BH₂⁶⁺ as a scalene triangle: a two-sided bound from Temple's inequality, with the next level bounded by Sturmians

An electron moves around these fixed nuclei, with positions (x, y, z) in bohr:
  1: charge 5 at (0.01, 0, 0)
  2: charge 1 at (−0.23, 0.39, 0)
  3: charge 1 at (−0.78, 0.09, 0)
E is the ground-state energy. In atomic units, without the constant repulsion between the nuclei, H = −∇²/2 + V, where V is the sum over the nuclei of −(charge)/(distance from the nucleus). Write Δ for ∇².
A variational calculation with many Gaussians gives E ≈ −15.956 (computed). It guides the search, but the proof does not rely on it. The task is to bound E from both sides, without a basis set. Proved bounds are rounded outwards at each step, and the window comes from the printed bounds.

Let E₁ be the next level among states that are even in z, as the lowest one is. On these states (H − E)(H − E₁) ≥ 0, as no level lies between. For a trial state with mean ⟨H⟩ < E₁ and variance σ² = ⟨H²⟩ − ⟨H⟩², that gives
  ⟨H⟩ − σ²/(E₁ − ⟨H⟩) ≤ E ≤ ⟨H⟩ (Temple's inequality).
E₁ may be replaced by a proved lower bound that is still above ⟨H⟩, but not by a variational estimate, which is too high. So first bound E₁ from below.

Let T = (k² − ∇²)/2. By the Birman–Schwinger principle, H has as many levels below −k²/2 as −kT⁻¹V has eigenvalues above k. For one nucleus of charge Z, that operator's eigenvalues are Z/n, and its eigenfunctions are the Sturmians of shell n, which are hydrogen-like orbitals that all have the exponent k. Keep the shells n ≤ N on each nucleus, and raise its other eigenvalues to Z/(N + 1). In the inner product ⟨f|T|g⟩, that gives
  −kT⁻¹V ≤ C + F,
where the number C is the sum of Z/(N + 1) over the nuclei, and F is the sum of Z(1/n − 1/(N + 1)) times the projection on each shell that is kept. F has finite rank, so its eigenvalues are those of a small matrix of the Sturmians' overlaps. These are polynomials times exponentials, such as (1 + kR) exp(−kR) for two 1s Sturmians a distance R apart. If C plus F's second largest eigenvalue on these states is at most k, then E₁ ≥ −k²/2. Each step tries one more shell on each group of nuclei, up to N = 3, and keeps the best if it gains enough. Here are the smallest such k, rounded up, as shells are added, where N is listed for the groups of nuclei {1}, {2} and {3}:
  N | size of the matrix | C | k | F's two largest eigenvalues | −k²/2, rounded down
  1, 1, 1 | 3 | 3.500 | 4.04 | 2.640, 0.534 | −8.2
  2, 1, 1 | 6 | 2.667 | 3.85 | 3.489, 1.178 | −7.5 (kept)
  1, 2, 1 | 6 | 3.333 | 3.97 | 2.765, 0.630 | −7.9
  1, 1, 2 | 6 | 3.333 | 4.01 | 2.695, 0.675 | −8.1
One more step, not shown, raises the bound by less than 5% of its distance from the computed E, so it is not kept. At k = 3.85, the condition was verified in interval arithmetic, which proves E₁ ≥ −7.5.

Terms that are alike share a coefficient, and are written as sums:
  Σ is over all the nuclei
  Σ_A is over nucleus 1
  Σ_C is over nucleus 3
  Σ_K is over the pair (1, 2), 0.46 apart
  Σ_L is over the pair (2, 3), 0.63 apart
  Σ_M is over the pair (1, 3), 0.80 apart
  Σ_T is over the triple (1, 2, 3)
Inside a sum, a, b and d are the electron's distances from the first, second and third nucleus. So |∇a| = 1 and Δa = 2/a, and c = ∇a·∇b is the cosine of the angle between the directions to the two nuclei. Also r² = x² + y² + z².

Now take ψ = P, with P a combination of Slater-like functions, so that Hψ = VP − ΔP/2. The variance is the mean square of Hψ/ψ − ⟨H⟩, the deviation of the local energy. The tables of regions show where that is large, but do not steer the search. Each round scans a fixed list of functions, with exponents and constants sized from the variational calculation, skipping any that are nearly combinations of those in use. Of the candidates that do not raise ⟨H⟩ too far, it keeps the one that gives the least σ². The others shown are sampled afterwards, favouring a low σ² or ⟨H⟩ but leaving out near-ties with the one kept. These rounds are only computed, and the last state is then treated rigorously.

Using the computed E, draw an exponent at random near 0.9√(−2E), and round it. Start with equal orbitals on all the nuclei, P = Σ(exp(−5.3a)).
Then ⟨H⟩ ≈ −10.08 and σ² ≈ 260. Temple's correction is about 260/2.6 ≈ 100.

Round 1. The variance comes from these regions:
  region | probability | share of σ² | mean deviation there
  within 0.2 of nucleus 1 | 11% | 5% | −10
  within 0.2 of nucleus 2 | 12% | 38% | 15
  within 0.2 of nucleus 3 | 9% | 48% | 24
  in between | 60% | 8% | −4
  over 0.5 from every nucleus | 8% | 1% | −5
Some of the candidates have these Laplacians:
  f = Σ_K(exp(−4.24a − 1.06b)), Δf = Σ_K((−8.48/a − 2.12/b + 1.1236(17 + 8c)) exp(−4.24a − 1.06b)).
  f = Σ_L((a − b) exp(−5.3a)), Δf = Σ_L((2/a − 10.6(a − b)/a − 2/b + 10.6(c − 1) + 28.09(a − b)) exp(−5.3a)).
  f = Σ_M((b² − a²) exp(−15b)), Δf = Σ_M((30a²/b − 90b − 225a² + 60ac + 225b²) exp(−15b)).
  f = Σ_M(exp(−2.65a − 5.3b)), Δf = Σ_M((−5.3/a − 10.6/b + 7.0225(5 + 4c)) exp(−2.65a − 5.3b)).
  f = Σ_A(exp(−5.3a)), Δf = Σ_A((28.09 − 10.6/a) exp(−5.3a)).
With the coefficients that minimize σ² for each of the 90 candidates, the results include:
  function | its coefficient | ⟨H⟩ | σ²
  Σ_K(exp(−4.24a − 1.06b)) | 100 | −15.68 | 12.6
  Σ_L((a − b) exp(−5.3a)) | 1.0 | −10.27 | 190
  Σ_M((b² − a²) exp(−15b)) | 0.65 | −10.68 | 172
  Σ_M(exp(−2.65a − 5.3b)) | −3.3 | −10.82 | 241
  Σ_A(exp(−5.3a)) | 43 | −15.88 | 3.14
Keep Σ_A(exp(−5.3a)). Rounded, P = Σ(exp(−5.3a)) + 40 Σ_A(exp(−5.3a)).
Then ⟨H⟩ ≈ −15.88 and σ² ≈ 3.1. Temple's correction is about 3.1/8.4 ≈ 0.37.

Round 2. The variance comes from these regions:
  region | probability | share of σ² | mean deviation there
  within 0.2 of nucleus 1 | 35% | 62% | 1.0
  within 0.2 of nucleus 2 | 2% | 8% | −3.4
  within 0.2 of nucleus 3 | under 0.5% | 8% | 7
  in between | 55% | 21% | −0.6
  over 0.5 from every nucleus | 8% | 1% | 0.09
Some of the candidates have these Laplacians:
  f = y exp(−5.3√(0.05 + r²))/(0.05 + r²), Δf = (−26.5y/((0.05 + r²)√(0.05 + r²)) − 10y/(0.05 + r²)² + 28.09r²y/(0.05 + r²)² + 26.5r²y/((0.05 + r²)²√(0.05 + r²)) + 8r²y/(0.05 + r²)³) exp(−5.3√(0.05 + r²)).
  f = Σ_A(a exp(−5.3a)), Δf = Σ_A((2/a − 21.2 + 28.09a) exp(−5.3a)).
  f = Σ_C(a² exp(−10a)), Δf = Σ_C((6 − 60a + 100a²) exp(−10a)).
  f = Σ_M((a − b) exp(−5.3a)), Δf = Σ_M((2/a − 10.6(a − b)/a − 2/b + 10.6(c − 1) + 28.09(a − b)) exp(−5.3a)).
With the coefficients that minimize σ² for each of the 89 candidates, the results include:
  function | its coefficient | ⟨H⟩ | σ²
  y exp(−5.3√(0.05 + r²))/(0.05 + r²) | 0.69 | −15.889 | 3.01
  Σ_K(exp(−4.24a − 1.06b)) | 36 | −15.948 | 0.216
  Σ_A(a exp(−5.3a)) | 14 | −15.894 | 1.11
  Σ_C(a² exp(−10a)) | 26 | −15.881 | 3.07
  Σ_M((a − b) exp(−5.3a)) | 14 | −15.927 | 0.763
Keep Σ_K(exp(−4.24a − 1.06b)). Rounded, P = Σ(exp(−5.3a)) + 60 Σ_A(exp(−5.3a)) + 40 Σ_K(exp(−4.24a − 1.06b)).
Then ⟨H⟩ ≈ −15.948 and σ² ≈ 0.22. Temple's correction is about 0.22/8.4 ≈ 0.026.

Round 3. The variance comes from these regions:
  region | probability | share of σ² | mean deviation there
  within 0.2 of nucleus 1 | 33% | 30% | 0.06
  within 0.2 of nucleus 2 | 2% | 8% | −0.5
  within 0.2 of nucleus 3 | under 0.5% | 11% | 0.6
  in between | 57% | 45% | −0.05
  over 0.5 from every nucleus | 8% | 6% | 0.26
Some of the candidates have these Laplacians:
  f = Σ_K(exp(−1.06a − 4.24b)), Δf = Σ_K((−2.12/a − 8.48/b + 1.1236(17 + 8c)) exp(−1.06a − 4.24b)).
  f = Σ_K(ab exp(−5a − 5b)), Δf = Σ_K((2a/b + 2b/a − 10a(2 + c) − 10b(2 + c) + 2c + 50ab(1 + c)) exp(−5a − 5b)).
  f = Σ_L(ab exp(−5a − 5b)), Δf = Σ_L((2a/b + 2b/a − 10a(2 + c) − 10b(2 + c) + 2c + 50ab(1 + c)) exp(−5a − 5b)).
With the coefficients that minimize σ² for each of the 88 candidates, the results include:
  function | its coefficient | ⟨H⟩ | σ²
  Σ_K(exp(−1.06a − 4.24b)) | 3.7 | −15.9482 | 0.164
  Σ_K(ab exp(−5a − 5b)) | 23 | −15.9482 | 0.212
  y exp(−5.3√(0.05 + r²))/(0.05 + r²) | −1.1 | −15.9493 | 0.149
  Σ_T(exp(−1.8a − 1.8b − 1.8d)) | 23 | −15.9535 | 0.0937
  Σ_L(ab exp(−5a − 5b)) | 77 | −15.9510 | 0.169
Keep Σ_T(exp(−1.8a − 1.8b − 1.8d)). Rounded, P = Σ(exp(−5.3a)) + 120 Σ_A(exp(−5.3a)) + 57 Σ_K(exp(−4.24a − 1.06b)) + 20 Σ_T(exp(−1.8a − 1.8b − 1.8d)).
Then ⟨H⟩ ≈ −15.954 and σ² ≈ 0.096. Temple's correction is about 0.096/8.5 ≈ 0.011.
One more round finds a smaller σ², but it is below the search's preset floor on σ², so that state is not kept, and the search stops.

For the last state kept, integration with interval arithmetic on boxes, with separate bounds at the nuclei and far away, gives −15.9546 ≤ ⟨H⟩ ≤ −15.9526 and σ² ≤ 0.0972. Temple's correction is at most 0.0972/8.45 ≤ 0.0116, which proves −15.9662 ≤ E ≤ −15.9526, a window of 0.014.